Choosing moments to bound the energy of an eight-site piece of the triangular lattice in the Hubbard model

The sites, with one orbital each, lie on a triangular grid:

 1   2   3
   4   5   6   7
         8

The 12 nearest-neighbour bonds are 1–2–3, 4–5–6–7, 1–4, 2–4, 2–5, 3–5, 3–6, 5–8 and 6–8. The Hamiltonian is H = −t Σ hᵢⱼ + U Σ nᵢ↑nᵢ↓, where hᵢⱼ = Σσ (c†ᵢσ cⱼσ + h.c.) hops along a bond. Here t = −1 and U = 4, so energies are in units of |t|.

E₀ is the lowest energy of this finite lattice model with eight electrons. Which of 11 families of constraints raise a lower bound on it most cheaply?

Bounds are rounded outwards (lower ones down, upper ones up). Unless stated otherwise, gaps and percentages come from the printed numbers.

The one-electron levels are −1.936, −1.856, −1.201, −0.669, 0.192, 0.304, 1.735 and 3.432, so eight free electrons close a shell below a gap of 0.861, at a total of −11.32. With the interaction, the best determinant found, which breaks spin symmetry with |n↑ − n↓| up to 0.86, gives E₀ ≤ −4.1921, and a Lanczos vector of spin 0 over 4900 determinants gives E₀ ≤ −5.2650. Their difference, 1.0729, serves as the correlation energy.

A ground state makes the matrix ⟨A†B⟩ positive semidefinite for A, B in any list of operators, and has ⟨A†(Σnᵢ − 8)⟩ = 0, so the least ⟨H⟩ under these conditions is a lower bound. The first list has 1, cᵢσ, nᵢ, nᵢ↑nᵢ↓, cᵢ↑cᵢ↓, the spins Sᵢ and their adjoints. Averaging over spin rotations leaves 212 unknown moments, and the bound is −10.9704. No state has the optimal moments found. They make site 6 empty, single and double with probabilities p₀ = 0.000, p₁ = 1.000 and p₂ = 0.000, for which Cauchy–Schwarz limits √(⟨h₃₆⟩² + ⟨h₅₆⟩² + ⟨h₆₇⟩² + ⟨h₆₈⟩²) to √(8p₁)(√p₀ + √p₂) = 0.00, yet they have √(0.670² + 0.470² + 1.577² + 0.827²) = 1.96.

At site 3 the equations of motion are
  [c₃↑, H] = c₂↑ + c₅↑ + c₆↑ + 4n₃↓c₃↑,
  [n₃↓c₃↑, H] = 4n₃↓c₃↑ + (n₃↓c₂↑ − S⁻₃c₂↓ + c†₂↓c₃↑c₃↓) + (n₃↓c₅↑ − S⁻₃c₅↓ + c†₅↓c₃↑c₃↓) + (n₃↓c₆↑ − S⁻₃c₆↓ + c†₆↓c₃↑c₃↓).
They suggest some of these 11 candidates, each taken together with adjoints, spin-rotated images and i ↔ j:
- Hubbard operators: nᵢ↓cᵢ↑ on the 8 sites
- bond hops: c†ᵢσ cⱼσ′ on the 12 bonds
- bond pairs: cᵢσ cⱼσ′ on the 12 bonds
- spin-dressed electrons: Sᶻᵢcⱼ↑ + S⁻ᵢcⱼ↓ on the 12 bonds
- pair-dressed holes: c†ⱼ↓cᵢ↑cᵢ↓ on the 12 bonds
- spin-3/2 operators: S⁺ᵢcⱼ↓ on the 12 bonds
- spin twists: Sᵢ×Sⱼ on the 12 bonds
- distant spin dressings: Sᶻᵢcₖ↑ + S⁻ᵢcₖ↓ on the 11 pairs i, k two bonds apart
- distant pairs: cᵢσ cₖσ′ on the 11 pairs i, k two bonds apart
- two-site density matrices: ρ ⪰ 0 on the 12 bonds
- three-site density matrices: ρ ⪰ 0 on the 20 connected triples

Each round tries every candidate left. The table gives the share of the remaining gap that it closes, and in brackets the moments that it adds. Of those that close at least 2% and a third of the round's largest share, the best per added moment is kept. A row ends when its family is kept. We stop after six rounds. Figures for sets whose bounds aren't printed use unrounded values.

candidate | round 1 | round 2 | round 3 | round 4 | round 5 | round 6
Hubbard operators | 78% (84) | 67% (48)
bond hops | 78% (436) | 68% (412) | 23% (412) | 6% (337) | 1% (275) | 5% (215)
bond pairs | 50% (228) | 35% (204) | 1% (204) | 0% (174) | 0% (174) | 5% (99)
spin-dressed electrons | 0% (414) | 31% (378) | 63% (492)
pair-dressed holes | 41% (372) | 11% (348) | 10% (492) | 15% (764) | 16% (991)
spin-3/2 operators | 0% (348) | 8% (324) | 0.3% (324) | 8% (128) | 0.2% (38) | 0.2% (38)
spin twists | 0% (66) | 12% (66) | 1% (66) | 2% (66) | 1% (66) | 0.4% (66)
distant spin dressings | 0% (363) | 15% (363) | 22% (450) | 42% (766)
distant pairs | 14% (198) | 23% (198) | 0.1% (176) | 7% (176) | 0% (154) | 0% (107)
two-site density matrices | 35% (36)
three-site density matrices | 70% (1429) | 54% (1393) | 36% (1360) | 21% (1120) | 4% (1060) | 16% (820)

round | added | moments | largest block | seconds for the kept set | E₀ ≥ | gap/correlation energy
1 | two-site density matrices | 248 | 16 | 0.1 | −8.9462 | 343%
2 | Hubbard operators | 296 | 16 | 0.2 | −6.4825 | 113%
3 | spin-dressed electrons | 788 | 40 | 0.5 | −5.7185 | 42%
4 | distant spin dressings | 1554 | 62 | 2.5 | −5.5301 | 25%
5 | pair-dressed holes | 2545 | 86 | 7.5 | −5.4883 | 21%
6 | three-site density matrices | 3365 | 86 | 17 | −5.4520 | 17%

The spin-dressed electrons work together with the two-site density matrices: they raise the bound by under 0.001 in round 1, but by 1.149 in round 2. Once the Hubbard operators are in, the gain from bond hops falls from 2.489 to 0.275. Leaving one family out of the final set multiplies its gap by 1.00 (two-site density matrices), 4.3 (Hubbard operators), 2.7 (spin-dressed electrons), 1.49 (distant spin dressings), 1.36 (pair-dressed holes) and 1.19 (three-site density matrices).

Here are some uncertified moments of the optima found, beside the trial state's. Some spin correlations are left out.

moment | round 1 | round 2 | round 6 | trial state
⟨n₁⟩ | 0.989 | 0.981 | 1.013 | 1.024
⟨n₂⟩ | 1.015 | 1.028 | 1.026 | 1.024
⟨n₃⟩ | 0.984 | 0.982 | 0.973 | 0.972
⟨n₄⟩ | 1.010 | 1.007 | 1.029 | 1.042
⟨n₅⟩ | 1.013 | 1.029 | 1.037 | 1.028
⟨n₁↑n₁↓⟩ | 0.049 | 0.058 | 0.099 | 0.113
⟨n₂↑n₂↓⟩ | 0.063 | 0.120 | 0.143 | 0.148
⟨n₃↑n₃↓⟩ | 0.047 | 0.078 | 0.107 | 0.115
⟨n₄↑n₄↓⟩ | 0.060 | 0.091 | 0.127 | 0.143
⟨n₅↑n₅↓⟩ | 0.062 | 0.128 | 0.159 | 0.158
⟨h₁₂⟩ | −0.816 | −0.774 | −0.615 | −0.516
⟨h₁₄⟩ | −1.009 | −0.930 | −1.093 | −1.245
⟨h₂₃⟩ | −1.144 | −0.957 | −1.109 | −1.222
⟨h₂₄⟩ | −0.648 | −0.658 | −0.517 | −0.499
⟨h₂₅⟩ | −0.647 | −0.562 | −0.537 | −0.493
⟨S₁·S₂⟩ | – | – | −0.111 | −0.026
⟨S₁·S₄⟩ | – | – | −0.400 | −0.442
⟨S₂·S₃⟩ | – | – | −0.322 | −0.375
⟨S₂·S₄⟩ | – | – | −0.021 | −0.014

The mean occupations per one-electron orbital, each rounded on its own, are:

level | round 1 | round 2 | round 6 | trial state
−1.936 | 1.955 | 1.853 | 1.816 | 1.803
−1.856 | 1.986 | 1.851 | 1.832 | 1.823
−1.201 | 1.965 | 1.663 | 1.664 | 1.666
−0.669 | 1.647 | 1.302 | 1.513 | 1.620
0.192 | 0.191 | 0.574 | 0.417 | 0.367
0.304 | 0.187 | 0.596 | 0.480 | 0.427
1.735 | 0.061 | 0.122 | 0.178 | 0.191
3.432 | 0.008 | 0.038 | 0.099 | 0.104

With the multipliers checked in interval arithmetic, the families kept give −5.4520 ≤ E₀ ≤ −5.2650. For other values of U, here is the bracket with the first list and Hubbard operators, and the share of it that one more family closes.

U | −8 | −2 | 1 | 2 | 8 | 16
E₀ ≤ | −35.530 | −16.153 | −9.355 | −7.702 | −2.947 | −1.538
E₀ ≥ | −36.578 | −16.461 | −9.497 | −8.214 | −4.542 | −2.724
bond hops | 7% | 7% | 6% | 13% | 20% | 20%
bond pairs | 0% | 0% | 0% | 0% | 1% | 2%
spin-dressed electrons | 17% | 37% | 62% | 64% | 69% | 76%
pair-dressed holes | 25% | 25% | 18% | 13% | 6% | 5%
spin-3/2 operators | 0% | 0% | 0% | 0% | 0% | 0%
spin twists | 0% | 0% | 0% | 0% | 0% | 0%
distant spin dressings | 2% | 16% | 36% | 30% | 14% | 9%
distant pairs | 0% | 0% | 0% | 0% | 0% | 0%
two-site density matrices | 4% | 2% | 0% | 1% | 5% | 8%
three-site density matrices | 43% | 32% | 26% | 34% | 45% | 52%